Solvable potentials from below for a quartic single well

(a) A particle on the line has H = −d²/dx² + V with V = 4x⁴ + x²/2 + x/4 (ħ²/2m = 1). E₀ < E₁ < … are its levels. Bound the first levels from below, each by its own solvable potential, and enclose the spacing E₁ − E₀.
(b) As in (a), with V = 4x⁴ + x² + x/4.
(c) As in (a), with V = 4x⁴ + 9x² + x/4.

Bounds are rounded outwards (lower ones down, upper ones up). Percentages and bounds on E₁ − E₀ come from the rounded numbers as printed.

(a) By the min–max principle, V ≥ V₀ + C everywhere puts each level at least C above the matching level of V₀. The best V₀ can differ for each n.

Level n = 0. The harmonic potential V₀ = 9x²/4 + 9x/40 has levels eₙ = (3/2)(2n + 1) − 9/1600. Since
  V − V₀ + 41/160 = 4x⁴ − 7x²/4 + x/40 + 41/160 = (x + 1/2)²[4(x − 1/2)² + 1/40] + 9x²/40 ≥ 0
min–max gives E₀ ≥ 2391/1600 − 41/160 = 1981/1600.

Level n = 1. The harmonic potential V₀ = 25x²/4 + 5x/16 has levels eₙ = (5/2)(2n + 1) − 1/256. Since
  V − V₀ + 17/8 = 4x⁴ − 23x²/4 − x/16 + 17/8 = (x − 17/20)²[4(x + 17/20)² + 2123/88400] + (529/88400)(x − 833/460)² ≥ 0
min–max gives E₁ ≥ 1919/256 − 17/8 = 1375/256.

Level n = 2. The harmonic potential V₀ = 64x²/9 + 32x/135 has levels eₙ = (8/3)(2n + 1) − 4/2025. Since
  V − V₀ + 14/5 = 4x⁴ − 119x²/18 + 7x/540 + 14/5 = 4(x² − 5/6)² + (1/18)(x + 7/60)² + 1391/64800 ≥ 0
min–max gives E₂ ≥ 26996/2025 − 14/5 = 21326/2025.

Upper bounds. The eigenvalues of H on any two-dimensional subspace, its Ritz values, lie above E₀ and E₁ in turn. Take φ = e^(−4x²/3) and the orthogonal χ = xφ. Matrix elements are taken as (g, Hh) = ∫(g′h′ + Vgh). Averaging over the normalized φ², x is Gaussian with mean 0 and variance 3/16, so ⟨x⟩ = 0, ⟨x²⟩ = 3/16, ⟨x³⟩ = 0, ⟨x⁴⟩ = 27/256, ⟨x⁵⟩ = 0 and ⟨x⁶⟩ = 405/4096. Then
  (φ, Hφ) = ⟨4x⁴ + 137x²/18 + x/4⟩ = 27/64 + 137/96 = 355/192
  (φ, Hχ) = ⟨4x⁵ + 137x³/18 + x²/4 − 8x/3⟩ = 3/64
  (χ, Hχ) = ⟨4x⁶ + 137x⁴/18 + x³/4 − 16x²/3 + 1⟩ = 405/1024 + 411/512 − 1 + 1 = 1227/1024
  ‖χ‖² = ⟨x²⟩ = 3/16
The Ritz values solve (E − 355/192)(E − 409/64) = 3/256, so E₀ ≤ 791/192 − √((109/48)² + 3/256) < 1.85 and E₁ ≤ 791/192 + √((109/48)² + 3/256) < 6.40.

So 1.23 ≤ E₀ ≤ 1.85 and 5.37 ≤ E₁ ≤ 6.40, which gives 3.52 ≤ E₁ − E₀ ≤ 5.17. Numerically (not certified) the levels are 1.792, 6.312 and 12.224, so the lower bounds 1.23, 5.37 and 10.53 miss by 12%, 21% and 37% of the first spacing.

(b) Level n = 0. The harmonic potential V₀ = 25x²/9 + 5x/27 has levels eₙ = (5/3)(2n + 1) − 1/324. Since
  V − V₀ + 115/432 = 4x⁴ − 16x²/9 + 7x/108 + 115/432 = (x + 1/2)²[4(x − 1/2)² + 7/108] + 17x²/108 ≥ 0
min–max gives E₀ ≥ 539/324 − 115/432 = 1811/1296.

Level n = 1. The harmonic potential V₀ = 25x²/4 + 5x/16 has levels eₙ = (5/2)(2n + 1) − 1/256. Since
  V − V₀ + 11/6 = 4x⁴ − 21x²/4 − x/16 + 11/6 = 4(x² − 2/3)² + (1/12)(x − 3/8)² + 101/2304 ≥ 0
min–max gives E₁ ≥ 1919/256 − 11/6 = 4349/768.

Level n = 2. The harmonic potential V₀ = 64x²/9 + 32x/135 has levels eₙ = (8/3)(2n + 1) − 4/2025. Since
  V − V₀ + 1127/480 = 4x⁴ − 55x²/9 + 7x/540 + 1127/480 = (x + 7/8)²[4(x − 7/8)² + 1/1080] + (7/540)(x + 7/16)² ≥ 0
min–max gives E₂ ≥ 26996/2025 − 1127/480 = 711727/64800.

Upper bounds. Take φ = e^(−3x²/2) and the orthogonal χ = xφ. Averaging over the normalized φ², x is Gaussian with mean 0 and variance 1/6, so ⟨x⟩ = 0, ⟨x²⟩ = 1/6, ⟨x³⟩ = 0, ⟨x⁴⟩ = 1/12, ⟨x⁵⟩ = 0 and ⟨x⁶⟩ = 5/72. Then
  (φ, Hφ) = ⟨4x⁴ + 10x² + x/4⟩ = 1/3 + 5/3 = 2
  (φ, Hχ) = ⟨4x⁵ + 10x³ + x²/4 − 3x⟩ = 1/24
  (χ, Hχ) = ⟨4x⁶ + 10x⁴ + x³/4 − 6x² + 1⟩ = 5/18 + 5/6 − 1 + 1 = 10/9
  ‖χ‖² = ⟨x²⟩ = 1/6
The Ritz values solve (E − 2)(E − 20/3) = 1/96, so E₀ ≤ 13/3 − √((7/3)² + 1/96) = 13/3 − √3142/24 < 2.00 and E₁ ≤ 13/3 + √((7/3)² + 1/96) = 13/3 + √3142/24 < 6.67.

So 1.39 ≤ E₀ ≤ 2.00 and 5.66 ≤ E₁ ≤ 6.67, which gives 3.66 ≤ E₁ − E₀ ≤ 5.28. Numerically (not certified) the levels are 1.900, 6.585 and 12.607, so the lower bounds 1.39, 5.66 and 10.98 miss by 11%, 20% and 35% of the first spacing.

(c) Level n = 0. The harmonic potential V₀ = 256x²/25 + 128x/625 has levels eₙ = (16/5)(2n + 1) − 16/15625. Since
  V − V₀ + 29/250 = 4x⁴ − 31x²/25 + 113x/2500 + 29/250 = (x + 2/5)²[4(x − 2/5)² + 277/16000] + (363/16000)(x + 38/55)² ≥ 0
min–max gives E₀ ≥ 49984/15625 − 29/250 = 96343/31250.

Level n = 1. The harmonic potential V₀ = 49x²/4 + 49x/300 has levels eₙ = (7/2)(2n + 1) − 49/90000. Since
  V − V₀ + 18/25 = 4x⁴ − 13x²/4 + 13x/150 + 18/25 = 4(x² − 5/12)² + (1/12)(x + 13/25)² + 17/5625 ≥ 0
min–max gives E₁ ≥ 944951/90000 − 18/25 = 880151/90000.

Level n = 2. The harmonic potential V₀ = 225x²/16 + 9x/32 has levels eₙ = (15/4)(2n + 1) − 9/6400. Since
  V − V₀ + 17/10 = 4x⁴ − 81x²/16 − x/32 + 17/10 = 4(x² − 13/20)² + (11/80)(x − 5/44)² + 579/70400 ≥ 0
min–max gives E₂ ≥ 119991/6400 − 17/10 = 109111/6400.

Upper bounds. Take φ = e^(−11x²/6) and the orthogonal χ = xφ. Averaging over the normalized φ², x is Gaussian with mean 0 and variance 3/22, so ⟨x⟩ = 0, ⟨x²⟩ = 3/22, ⟨x³⟩ = 0, ⟨x⁴⟩ = 27/484, ⟨x⁵⟩ = 0 and ⟨x⁶⟩ = 405/10648. Then
  (φ, Hφ) = ⟨4x⁴ + 202x²/9 + x/4⟩ = 27/121 + 101/33 = 1192/363
  (φ, Hχ) = ⟨4x⁵ + 202x³/9 + x²/4 − 11x/3⟩ = 3/88
  (χ, Hχ) = ⟨4x⁶ + 202x⁴/9 + x³/4 − 22x²/3 + 1⟩ = 405/2662 + 303/242 − 1 + 1 = 1869/1331
  ‖χ‖² = ⟨x²⟩ = 3/22
The Ritz values solve (E − 1192/363)(E − 1246/121) = 3/352, so E₀ ≤ 2465/363 − √((1273/363)² + 3/352) < 3.29 and E₁ ≤ 2465/363 + √((1273/363)² + 3/352) < 10.30.

So 3.08 ≤ E₀ ≤ 3.29 and 9.77 ≤ E₁ ≤ 10.30, which gives 6.48 ≤ E₁ − E₀ ≤ 7.22. Numerically (not certified) the levels are 3.275, 10.274 and 18.058, so the lower bounds 3.08, 9.77 and 17.04 miss by 2.8%, 7.2% and 15% of the first spacing.